Freezing one spin at a time: a lower bound for a 12-site piece of the triangular lattice in the attractive Hubbard model

The sites, with one orbital each, lie on a triangular grid:

         1
   2   3   4   5
 6       7   8   9  10
  11              12

The 17 nearest-neighbour bonds are 2–3–4–5, 7–8–9–10, 1–3, 1–4, 2–6, 3–7, 4–7, 4–8, 5–8, 5–9, 6–11, 9–12 and 10–12. The Hamiltonian is H = −t Σ hᵢⱼ + U Σ nᵢ↑nᵢ↓, where hᵢⱼ = Σσ (c†ᵢσ cⱼσ + h.c.) hops along a bond. Here t = 1 and U = −4, so energies are in units of t.

We bound E₀, the lowest energy of this finite lattice model with 10 electrons, from below using only 12×12 matrices.

Bounds are rounded outwards (lower ones down, upper ones up), unless marked “about”. Gaps and percentages come from the printed numbers.

The one-electron levels are −3.490, −2.271, −1.512, −1, −0.171, −0.081, 1 (three times), 1.511, 1.932 and 2.081, so 10 free electrons close a shell below a gap of 0.090. Minimizing the one-body part and the interaction separately gives about −36.89. From above, the best determinant found gives −26.958 and a Lanczos vector of spin 0 over 627,264 determinants gives E₀ ≤ −28.771, a correlation energy of 1.813.

Every multiplet has a state with five electrons of each spin. Write H = H↑ + H↓, where H↑ has the up spins' one-body terms and half of the interaction. The down electrons don't move in H↑ (a Falicov–Kimball model), so its minimum is found by freezing them on five sites, lowering those by 2, and filling the lowest five levels. H↓ has the same minimum. There are 792 patterns, in 582 symmetry classes, and all were bounded in interval arithmetic in 0.03 s. These are the lowest eight and the highest two. A bond is cut if just one of its ends holds a frozen electron.

frozen on | equivalent patterns | bonds cut | moving electrons there | energy ≥
{1, 5, 6, 7, 10} | 2 | 12 | 3.76 | −14.7908
{1, 2, 8, 10, 11} | 2 | 11 | 3.72 | −14.7067
{2, 3, 8, 10, 11} | 2 | 11 | 3.73 | −14.7056
{1, 5, 6, 7, 9} | 1 | 12 | 3.71 | −14.6724
{1, 2, 5, 7, 10} | 2 | 12 | 3.80 | −14.6711
{1, 2, 8, 9, 11} | 1 | 11 | 3.70 | −14.6700
{3, 5, 6, 7, 10} | 2 | 12 | 3.75 | −14.6663
{2, 3, 5, 10, 11} | 2 | 10 | 3.69 | −14.6630
{7, 8, 9, 10, 12} | 1 | 5 | 2.72 | −13.3802
{5, 8, 9, 10, 12} | 1 | 3 | 2.84 | −13.3103

With {1, 5, 6, 7, 10} frozen, the filled levels are −4.342, −3.211, −2.753, −2.414 and −2.070, and the next is −0.432. Before rounding, the filled levels add up to the table's first energy, so E₀ ≥ 2×(−14.7908) = −29.5816. That closes 90% of the distance from −36.89 to the upper bound and leaves 45% of the correlation energy.

Nothing yet makes the frozen and the moving electrons share one density, as the two spins do at Sᶻ = 0 in any multiplet. Adding Σ wᵢ(nᵢ↑ − nᵢ↓) to H↑ and subtracting it from H↓ leaves H unchanged, and keeps the halves mirror images. A moving electron now pays wᵢ and a frozen one −wᵢ. The table gives mean densities per spin and site for the pattern above, each rounded on its own, and tuned values of w, with w₁ = 0.

equivalent sites | frozen | moving | trial state | w
1 | 1 | 0.79 | 0.42 | 0
2 | 0 | 0.13 | 0.66 | −0.28
3 | 0 | 0.21 | 0.41 | 0.21
4 | 0 | 0.21 | 0.31 | 0.39
5 | 1 | 0.72 | 0.36 | 0.09
6 | 1 | 0.77 | 0.43 | −0.16
7 | 1 | 0.77 | 0.27 | 0.15
8 | 0 | 0.20 | 0.38 | 0.24
9 | 0 | 0.22 | 0.34 | 0.31
10, 12 | 1/2 | 0.44 | 0.39 | 0.16
11 | 0 | 0.10 | 0.64 | −0.3

lowest patterns now | bonds cut | filled levels' sum ≥ | Σw over the pattern | energy ≥
{1, 5, 6, 7, 10} | 12 | −14.4262 | 0.24 | −14.6662
{2, 3, 8, 10, 11} | 11 | −14.6357 | 0.03 | −14.6657
{3, 5, 6, 7, 10} | 12 | −14.2153 | 0.45 | −14.6653
{1, 2, 4, 9, 11} | 12 | −14.5443 | 0.12 | −14.6643
{1, 3, 6, 8, 9} | 12 | −14.0641 | 0.6 | −14.6641
{2, 3, 8, 9, 11} | 11 | −14.4836 | 0.18 | −14.6636

So E₀ ≥ 2×(−14.6662) = −29.3324, and the gap shrinks by 31%, to 31% of the correlation energy. For other U and electron numbers N the same steps give:

U | N | a lowest pattern at w = 0 | bonds cut | E₀ ≥ | with tuned w | E₀ ≤ (determinant)
0.5 | 10 | {4, 5, 7, 9, 10} | 9 | −16.055 | −15.987 | −15.837
2 | 10 | {4, 5, 7, 9, 10} | 9 | −14.069 | −13.932 | −13.048
4 | 10 | {1, 4, 5, 7, 10} | 9 | −12.150 | −12.053 | −10.020
8 | 10 | {1, 5, 6, 7, 10} | 12 | −10.127 | −9.939 | −7.031
16 | 10 | {1, 5, 7, 10, 11} | 11 | −8.676 | −8.257 | −5.045
−4 | 4 | {4, 9} | 9 | −15.097 | −14.544 | −13.621
−4 | 6 | {4, 6, 9} | 11 | −20.605 | −20.083 | −18.599
−4 | 8 | {3, 6, 8, 10} | 12 | −25.518 | −25.106 | −23.077
−4 | 12 | {1, 2, 5, 7, 10, 11} | 13 | −33.900 | −33.044 | −31.216
−4 | 14 | {1, 2, 5, 7, 10, 11, 12} | 13 | −37.029 | −36.208 | −34.657
−4 | 16 | {1, 2, 5, 6, 7, 10, 11, 12} | 11 | −39.725 | −39.125 | −37.745